Bounds on the charge gap of triangulene in the Hubbard model

The molecule is C₂₂H₁₂, with the SMILES [CH]1C=Cc2cc3c4c(cc5cccc6cc1c2c4c65)C=C[CH]3. Its 22 carbons, numbered in that order, have one π orbital each, and the 27 bonds are 1–2–…–19, 20–21–22, 1–16, 4–17, 6–22, 7–18, 8–20, 10–19 and 14–19. The Hamiltonian is H = −t Σ hᵢⱼ + U Σ nᵢ↑nᵢ↓, where hᵢⱼ = Σσ (c†ᵢσ cⱼσ + h.c.) hops along a bond. Here t = 1 and U = 8, so energies are in units of t.

E(N) is the lowest energy of this finite lattice model with N π electrons and any spin. We bound Δ = E(23) + E(21) − 2E(22), the model's ionization energy less its electron affinity.

Bounds are rounded outwards (lower ones down, upper ones up). Differences and percentages come from the printed numbers.

The Hückel levels are ±2.6328, ±2.1490 (twice), ±1.5434 (twice), ±1.5242, ±1 (three times), ±0.8632 and 0 (twice), so 22 free electrons leave an open shell, with two in the two orbitals at 0. The graph is bipartite, so particle–hole symmetry gives E(23) = E(21) + 8.

energy | N = 21 | N = 22 | N = 23 | second difference
free electrons | −30.8100 | −30.8100 | −30.8100 | 0.0000
least interaction energy | 0 | 0 | 8 | 8
best determinant found (upper bounds) | −7.661 | −6.592 | 0.339 | 5.862
matrix-product state (upper bounds) | −10.137 | −8.234 | −2.141 | 4.190

To prove Δ > 0, lower bounds on E(21) and E(23) must add up to more than 2×(−8.234) = −16.468. For each N we minimize ⟨H⟩ over moments for which ⟨A†B⟩ is a positive semidefinite matrix and ⟨A†(Σnᵢ − N)⟩ = 0, averaging over the six permutations of the atoms that preserve H, and verify the dual solution in interval arithmetic. For N = 21 and 23 every multiplet has a member with total Sᶻ = ½, so that is fixed too. Rung 0 draws A and B from 1, cᵢσ, nᵢ, nᵢ↑nᵢ↓, cᵢ↑cᵢ↓ and the spins Sᵢ, and each later rung adds a family, all together with adjoints, spin-rotated images and i ↔ j.

rung | added | most moments | seconds | E(21) ≥ | E(22) ≥ | E(23) ≥ | Δ ≥ | Δ ≤
0 | – | 589 | 1.9 | −30.810 | −30.810 | −22.810 | −37.152 | 49.342
1 | nᵢ↓cᵢ↑ on the 22 atoms | 847 | 2.7 | −13.800 | −11.263 | −5.800 | −3.132 | 10.248
2 | Sᶻᵢcⱼ↑ + S⁻ᵢcⱼ↓ on the 27 bonds | 2078 | 21 | −12.456 | −9.776 | −4.456 | −0.444 | 7.274
3 | three-site density matrices, ρ ⪰ 0 on the 42 connected triples | 3102 | 50 | −11.825 | −9.257 | −3.825 | 0.818 | 6.236

Rung 3 is the first to prove Δ > 0. By the last, 22 electrons are favoured over both 21 and 23 for every chemical potential between −8.234 + 11.825 = 3.591 and −3.825 + 8.234 = 4.409. The last brackets on the three energies are 1.688, 1.023 and 1.684 wide, which makes that on Δ 5.418 wide, or 129% of the trial states' |Δ|.

Rung 2 gives these bounds when it is told less about the sector.

rung 2 with | E(21) ≥ | E(22) ≥ | E(23) ≥ | Δ ≥ | Δ ≤
no condition on Sᶻ | −12.502 | −9.776 | −4.502 | −0.536 | 7.274
only ⟨Σnᵢ⟩ = N | −12.502 | −9.776 | −4.502 | −0.536 | 7.274

These are some of the last rung's uncertified moments, with the symmetry-averaged trial states' in brackets.

moment | N = 21 | N = 22 | N = 23
⟨n₁⟩ | 0.975 (0.973) | 1.000 (1.000) | 1.025 (1.027)
⟨n₂⟩ | 0.978 (0.981) | 1.000 (1.000) | 1.022 (1.019)
⟨n₄⟩ | 0.943 (0.947) | 1.000 (1.000) | 1.056 (1.053)
⟨n₅⟩ | 0.961 (0.955) | 1.000 (1.000) | 1.039 (1.046)
⟨n₇⟩ | 0.921 (0.921) | 1.000 (1.000) | 1.079 (1.079)
⟨n₁₈⟩ | 0.912 (0.906) | 1.000 (1.000) | 1.088 (1.094)
Σ⟨nᵢ↑nᵢ↓⟩ | 0.947 (0.864) | 1.027 (0.927) | 1.947 (1.865)

For other values of U rung 2 gives:

U | E(21) | E(22) | E(23) | Δ ≥ | trial Δ | Δ ≤
1 | [−26.380, −25.853] | [−25.983, −25.377] | [−25.380, −24.857] | −1.006 | 0.044 | 1.256
2 | [−22.760, −21.850] | [−21.903, −20.969] | [−20.760, −19.847] | −1.582 | 0.241 | 2.109
4 | [−17.636, −15.885] | [−15.980, −14.430] | [−13.636, −11.847] | −2.412 | 1.128 | 4.228
16 | [−8.573, −6.429] | [−5.259, −4.256] | [7.427, 9.590] | 7.366 | 11.673 | 13.679